Bounds on the magnetization of the extended Hubbard model on a chain with four-rings, hexagons and five sites per cell at n = 1

Spin-½ electrons move on an infinite one-dimensional lattice with sites A, B, C, D and E in each cell. Each cell's bonds, with the far end's cell offset in brackets, are of three types:
  α: A–D, A–D(1)
  β: B–E, C–E, C–E(1), E–B(1)
  γ: D–E
Coordination numbers are 2 for A, B and C, 3 for D, and 5 for E.

  H = Σ_bonds [−t T_ij + V q_i q_j] + Σ_sites (U/2) q_i²,

with T_ij = Σ_σ (c†_iσ c_jσ + h.c.) and q_i = n_i − 1. Here t = 1, V = 3 and U = 8. There is n = 1 electron per site. Let m be twice the total Sᶻ per site, and e(m) the lowest energy per site at that m. How large can m be in a ground state, with and without a field term −b m?

Bounds are rounded outwards (lower ones down, upper ones up), and the lines' intercepts down; a tiny safety margin can shift even round values. Percentages come from the printed numbers, and the percentage of saturation is rounded up.

Lower bounds come from Anderson's argument. In a symmetry-averaged state equivalent terms have equal means, so one cell of H − 2bSᶻ has the same mean as any cluster operator h with the same total coefficient for each type of term. That mean is at least the lowest level of h over all particle numbers. The equivalent sites are B ~ C. The coefficients are optimized on the sites A0 C0 D0 E0, and then on A0 C0 D0 E0 B1 D1 E1, in 1 s a point. Sites are named by position, so B1 is site B of cell 1. Upper bounds are from matrix-product states of bond dimension up to 56. The gap between the two is given relative to the energy 0.557 that the lowest trial state gains over uncorrelated sites, filled at random so as to minimize just the on-site terms. These have energy 0.

At m = 1/5, with sites numbered from 1 as listed, the coefficients on four sites, at b = 1.604, round to
  h = −2 T_13 − 4 T_24 − T_34 + 4 q_1² + 8 q_2² + 4 q_3² + 4 q_4² + 6 q_1 q_3 + 12 q_2 q_4 + 3 q_3 q_4 − 3.208 Sᶻ_1 − 6.416 Sᶻ_2 − 3.208 Sᶻ_3 − 3.208 Sᶻ_4.
With 0, 1, 2, … electrons the lowest levels are about 41.00, 14.86, −0.14, −8.20, −11.488, −8.20, −0.14, 14.86, 41.00. The proved minimum gives e ≥ [−11.4884 + 1.604]/5 ≥ −1.977.

At m = 13/15, the coefficients on four sites, at b = 2.885, round to
  h = −2 T_13 − 4 T_24 − T_34 + 4 q_1² + 8 q_2² + 4 q_3² + 4 q_4² + 6 q_1 q_3 + 12 q_2 q_4 + 3 q_3 q_4 − 5.77 Sᶻ_1 − 11.54 Sᶻ_2 − 5.77 Sᶻ_3 − 5.77 Sᶻ_4.
The levels are about 41.00, 12.70, −3.70, −10.15, −14.425, −10.15, −3.70, 12.70, 41.00. The proved minimum gives e ≥ [−14.4251 + 2.885 × 13/3]/5 ≥ −0.385.

The table's other lower bounds, including all those on 7 sites, come from separate certificates that are not shown. Unless stated otherwise, what follows uses the better lower bound in each row. Full polarization is m = 1. Each certificate holds at every m, as a line of slope b below e(m).
m | lower bound, 4 sites | lower bound, 7 sites | upper bound | gap | the better bound's line
0 | −2.267 | −0.885 | −0.544 | 61% | −0.885
1/5 | −1.977 | −0.860 | −0.557 | 54% | −0.886 + 0.126m
2/5 | −1.657 | −0.730 | −0.505 | 40% | −1.037 + 0.766m
3/5 | −1.155 | −0.545 | −0.396 | 27% | −1.147 + 1.002m
4/5 | −0.578 | −0.313 | −0.223 | 16% | −1.565 + 1.564m
13/15 | −0.385 | −0.209 | −0.153 | 10% | −1.565 + 1.564m
The fully polarized state is a single product state, with e(1) = 0 exactly.

Without a field, no line may lie above a trial energy at the ground state's m. Here the state with m = 1/5 reaches −0.557, so m ≤ (−0.557 + 1.147)/1.002 ≤ 0.59. That is 59% of saturation at most. By convexity and spin reversal e(0) is the minimum, so full polarization costs at least 0.000 + 0.557 = 0.557 and at most 0.000 + 0.885 = 0.885 per site. To beat the state with m = 13/15, saturation needs b ≥ (0.000 + 0.153)/(2/15) ≥ 1.147.

In a field, m minimizes e − bm. A line a + sm and a trial value Φ of e − bm then require a + (s − b)m ≤ Φ.
  At b = 0.3 the state with m = 2/5 reaches −0.625, so m ≤ (−0.625 + 1.147)/(1.002 − 0.3) ≤ 0.75.
  At b = 0.6 the state with m = 3/5 reaches −0.756, so m ≤ (−0.756 + 1.565)/(1.564 − 0.6) ≤ 0.84.
  At b = 0.9 the state with m = 4/5 reaches −0.943, so m ≥ (−0.943 + 0.886)/(0.126 − 0.9) ≥ 0.07 and m ≤ (−0.943 + 1.565)/(1.564 − 0.9) ≤ 0.94.
  At b = 1.3 the state with m = 1 reaches −1.300, so m ≥ (−1.300 + 1.147)/(1.002 − 1.3) ≥ 0.51.

Convexity also brackets the field that holds a given m between chords (lower limits under 0.01 are left out):
  m = 1/5: b ≤ (−0.153 + 0.860)/(2/3) ≤ 1.07
  m = 2/5: b ≤ (0.000 + 0.730)/0.6 ≤ 1.22
  m = 3/5: b ≥ (−0.545 + 0.557)/0.4 ≥ 0.03 and b ≤ (0.000 + 0.545)/0.4 ≤ 1.37
  m = 4/5: b ≥ (−0.313 + 0.505)/0.4 ≥ 0.48 and b ≤ (0.000 + 0.313)/0.2 ≤ 1.57
  m = 13/15: b ≥ (−0.209 + 0.396)/(4/15) ≥ 0.70 and b ≤ (0.000 + 0.209)/(2/15) ≤ 1.57